Closed-walk bounds for the Kitaev model on a modulated honeycomb lattice, K = (3, 1, 1, 2)

Spins 1/2, with their three Pauli matrices Γ, sit on an infinite honeycomb lattice with a periodic pattern of couplings. Its 2D cell has six sites (A1, A2, B1, B2, C1, C2), and C1(1,0) is C1 shifted by (1,0) cells. Each cell's nine bonds form four symmetry classes:
class 1, K₁ = 3: A1–B1, A2–B2 (making dimers)
class 2, K₂ = 1: A1–C1, A1–C1(1,0), A2–C2, A2–C2(1,0) (making chains)
class 3, K₃ = 1: B1–B2, B1–B2(−1,0) (making chains)
class 4, K₄ = 2: C1–C2(0,−1) (making dimers)
A site uses a different Γ for each of its bonds in H = Σ K ΓᵢΓⱼ. Bound the ground-state energy per site, e, without assuming a flux sector.

Bounds are rounded outwards (lower ones down, upper ones up), and any percentage after “over” down. Gaps come from the printed bounds.

Kitaev's mapping turns H into free Majorana fermions with conserved bond signs uᵢⱼ = −uⱼᵢ = ±1. For the best signs, e = −⟨|ε|⟩/2, averaged over the eigenvalues ε of Mᵢⱼ = iKuᵢⱼ. Row sums show |ε| ≤ 5. The moments μₙ = ⟨εⁿ⟩ count closed walks, and odd loops cancel against their reverses. Let w₁, w₂, w₃, w₄, w₅, w₆ be the mean product of iu around these loops, from −1 (π flux) to 1:
w₁: A1–B1–B2–B1(1,0)–A1(1,0)–C1(1,0), two hexagons a cell
w₂: A1–C1–C2(0,−1)–A2(0,−1)–C2(1,−1)–C1(1,0), one hexagon a cell
w₃: A1–B1–B2(−1,0)–A2(−1,0)–C2–A2–B2–B1(1,0)–A1(1,0)–C1(1,0), two decagons a cell
w₄: A1–B1–B2–B1(1,0)–A1(1,0)–C1(1,0)–C2(1,−1)–A2(0,−1)–C2(0,−1)–C1, four decagons a cell
w₅: A1–B1–B2–B1(1,0)–B2(1,0)–B1(2,0)–A1(2,0)–C1(2,0)–A1(1,0)–C1(1,0), two decagons a cell
w₆: A1–C1–C2(0,−1)–A2(0,−1)–C2(1,−1)–A2(1,−1)–C2(2,−1)–C1(2,0)–A1(1,0)–C1(1,0), one decagon a cell
With ΣK² = 11 at A1, 11 at B1 and 6 at C1,
  μ₂ = 28/3
  μ₄ = 124
  μ₆ = 5692/3 + 36w₁ + 8w₂
  μ₈ = 93476/3 + 1872w₁ + (1088/3)w₂
  μ₁₀ = 534356 + 63240w₁ + (33160/3)w₂ + 540w₃ + 480w₄ + 60w₅ + (40/3)w₆

Cauchy–Schwarz gives e ≥ −√μ₂/2 ≥ −1.5276. An even polynomial that touches t = |ε| from above at 2 and 4 uses more:
  2816 + 1200t² − 48t⁴ + t⁶ − 3456t = (t − 2)²(t − 4)²(44 + 12t + t²) ≥ 0.
Averaging gives 3456⟨|ε|⟩ ≤ 29884/3 + 36w₁ + 8w₂, which is at most 30016/3, at w₁ = 1 and w₂ = 1. So e ≥ −469/324 > −1.4476.

For a trial sector, take u = 1 along each bond as listed. Then w₁ = 1, w₂ = 1, w₃ = 1, w₄ = 1, w₅ = 1 and w₆ = 1, and this sector has μ₄ = 124 and μ₆ = 5824/3. Hölder's inequality gives e ≤ −√(μ₂³/μ₄)/2 ≤ −1.2803, and polynomials under |ε| of degree 8, 12, 16 and 60 give −1.3845, −1.4137, −1.4237 and −1.4306. An uncertified band sum is −1.4307.

Any even polynomial above |ε| on [0, 5] bounds e from below once every loop is given its worst flux. A linear program picks one of each degree, and Sturm's theorem checks it. The last two columns describe the uncertified optimum, and like the gap they use the loop relations.
degree | loop types | e ≥ | with loop relations | relative gap to −1.4306 | touches at t | w₁, w₂, w₃, w₄
2 | 0 | −1.5276 | −1.5276 | 6.8% | 3.1 | –
4 | 0 | −1.4750 | −1.4750 | 3.1% | 2.6, 5.0 | –
6 | 2 | −1.4470 | −1.4470 | 1.1% | 2.1, 4.1 | 1, 1
8 | 2 | −1.4403 | −1.4403 | 0.68% | 1.9, 3.8, 5.0 | 1, 1
10 | 6 | −1.4346 | −1.4346 | 0.28% | 1.6, 3.2, 4.5 | 1, 1, 1, 1
12 | 9 | −1.4336 | −1.4334 | 0.20% | 1.5, 3.1, 4.3, 5.0 | 1, 1, 1, 1
14 | 26 | −1.4324 | −1.4323 | 0.12% | 1.4, 2.8, 3.8, 4.6 | 1, 1, 1, 1
16 | 45 | −1.4321 | −1.4319 | 0.091% | 1.3, 2.6, 3.6, 4.5, 5.0 | 1, 1, 1, 1
18 | 130 | −1.4316 | −1.4314 | 0.056% | 1.2, 2.2, 3.2, 4.1, 4.6 | 1, 1, 1, 1
Two loops of type 1 merge into one of type 5, whose sign is their product. That relation requires 2w₁ − w₅ ≤ 1. Without the relations, the optimum at degree 12 has w₁ = 1 and w₅ = −1, which makes the left side 3.

The best lower bound is the table's entry for degree 18 with loop relations, from a separate polynomial that isn't printed. So −1.4314 ≤ e ≤ −1.4306. At degree 18 with the loop relations, w₁ ≤ 0.45 would force e ≥ −1.4305, so over 72% of those hexagons have zero flux; and w₂ ≤ −0.05 would force e ≥ −1.4305, so over 47% of those hexagons have zero flux; and w₃ ≤ 0.14 would force e ≥ −1.4305, so over 57% of those decagons have zero flux. Only w₁, w₂ and w₃ were tested in this way.